Bounds along a uniform stretch of HeH₄⁴⁺ (centred tetrahedron)

Two electrons move in the continuum around fixed nuclei: H(1), H(2), H(3) and H(4) form a regular tetrahedron, at a distance R from He at its centre. In atomic units Ĥ = h₁ + h₂ + 1/r₁₂ + 11.6742…/R, with h = −∇²/2 − 2/r_He − 1/r_H(1) − 1/r_H(2) − 1/r_H(3) − 1/r_H(4), and the last term of Ĥ is the Coulomb energy among the centres. A third electron is also added, with its own h and repulsions. The point group is Td, with He at (0, 0, 0)R and H(1) at (0.58, 0.58, 0.58)R and the others placed by symmetry. Enclose the lowest singlet, triplet, doublet and quartet at R = 1, 2 and 3, and the two-electron levels between those sizes.

Bounds are rounded outwards (lower ones down, upper ones up). Gaps come from the printed numbers.

Certified lower bounds on the lowest few levels of h are:

R | 1a₁ | 1t₂ | 2a₁ | 2t₂
1 | −5.884 | −3.387 | −2.687 | −1.965
2 | −4.004 | −2.414 | −2.261 | −1.703
3 | −3.335 | −1.882 | −1.862 | −1.484

The electrons' repulsion is positive, so filling those levels gives a lower bound, called bare. Bazley's bound restores part of the repulsion, by the Cauchy–Schwarz inequality 1/r₁₂ ≥ (Q r₁₂ Q)⁻¹ on a set Q of orbital pairs. Correlated Gaussians give the upper bound. If that lies below Bazley's bound ρ on the next level of the same symmetry (or a later one, if several are treated together), their residual, weighted by the inverse kinetic energy, gives a third lower bound (Temple and Lehmann). The lowest singlet has no node and so is totally symmetric, while for other spins the lower bounds are taken over every symmetry and Gaussians are tried in the likeliest. The leading configurations' weights are uncertified. These first tables omit the Coulomb energy among the centres, and give in brackets the gap to the upper bound as a share of the trial function's mean electron repulsion W.

R | lowest singlet found | W | bare | Bazley | ρ | best enclosure
1 | ¹A₁ (1a₁)² 97% | 1.190 | −11.768 | −10.533 (5.0%) | −7.798 | [−10.4735862, −10.4735139] (0.0061%)
2 | ¹A₁ (1a₁)² 93%, 1a₁ 2a₁ 5% | 0.960 | −8.008 | −6.975 (7.5%) | −5.651 | [−6.903588, −6.903472] (0.012%)
3 | ¹A₁ (1a₁)² 91%, 1a₁ 2a₁ 6% | 0.940 | −6.670 | −5.664 (9.5%) | −4.757 | [−5.574460, −5.574322] (0.015%)

R | lowest triplet found | W | bare | Bazley | ρ | best enclosure
1 | ³T₂ 1a₁ 1t₂ 99% | 0.715 | −9.271 | −8.538 (1.6%) | −7.302 | [−8.526998, −8.526895] (0.014%)
2 | ³T₂ 1a₁ 1t₂ 98% | 0.503 | −6.418 | −5.897 (2.0%) | −5.259 | [−5.886825, −5.886697] (0.025%)
3 | ³A₁ 1a₁ 2a₁ 97% | 0.365 | −5.217 | −4.818 (2.0%) | −4.255 | [−4.811157, −4.810825] (0.091%)

The other symmetries are above −5.781 at R = 2 and above −4.805942 at 3, so ³T₂ and ³A₁ cross between those sizes.

R | lowest doublet found | W | bare | Bazley | ρ | best enclosure
1 | ²T₂ | 2.540 | −15.155 | −12.436 (3.3%) | −11.474 | [−12.3942, −12.3524] (1.6%)
2 | ²T₂ | 1.847 | −10.422 | −8.378 (4.4%) | −7.865 | [−8.3707, −8.2972] (4.0%)
3 | ²T₂ | 1.591 | −8.552 | −6.791 (6.3%) | −6.584 | [−6.791, −6.691] (6.3%)

R | lowest quartet found | W | bare | Bazley | ρ | best enclosure
1 | ⁴T₁ | 1.942 | −12.658 | −10.613 (1.4%) | −9.542 | [−10.6042, −10.5867] (0.90%)
2 | ⁴T₁ | 1.314 | −8.832 | −7.428 (1.4%) | −6.821 | [−7.428, −7.4093] (1.4%)
3 | ⁴T₂ | 0.944 | −7.099 | −6.067 (1.8%) | −5.738 | [−6.067, −6.0500] (1.8%)

R | triplet − singlet with Bazley's bounds | with the best
1 | [1.9355139, 2.006105] | [1.9465159, 1.9466912]
2 | [1.006472, 1.088303] | [1.016647, 1.016891]
3 | [0.756322, 0.853175] | [0.763165, 0.763635]

Scaling lengths by R turns R²Ĥ into a kinetic energy plus R times a fixed potential, so for the total energy R²E is concave. At each size a, adding the centres' unrounded energy gives totals L ≤ E ≤ U. Chords of a²L bound R²E from below, and the trial function, of kinetic energy T, gives the tangent a²T + a(U − T)R from above. U is raised by 0.0001, which covers the rounding of T for R ≥ a/2.

a | singlet [L, U] | T | a²L | tangent | halfway to the next size
1 | [1.2006, 1.2009] | 4.0912 | 1.2006 | 4.0912 − 2.8903R | E(1.5) ∈ [−0.69, −0.10]
2 | [−1.0665, −1.0662] | 2.9790 | −4.2660 | 11.9160 − 8.0904R | E(2.5) ∈ [−1.56, −1.32]
3 | [−1.6831, −1.6828] | 2.8933 | −15.1479 | 26.0397 − 13.7283R | —

a | triplet [L, U] | T | a²L | tangent | halfway to the next size
1 | [3.1472, 3.1475] | 4.1005 | 3.1472 | 4.1005 − 0.9530R | E(1.5) ∈ [0.65, 1.18]
2 | [−0.0498, −0.0494] | 2.7880 | −0.1992 | 11.1520 − 5.6748R | E(2.5) ∈ [−0.68, −0.48]
3 | [−0.9198, −0.9193] | 2.6775 | −8.2782 | 24.0975 − 10.7904R | —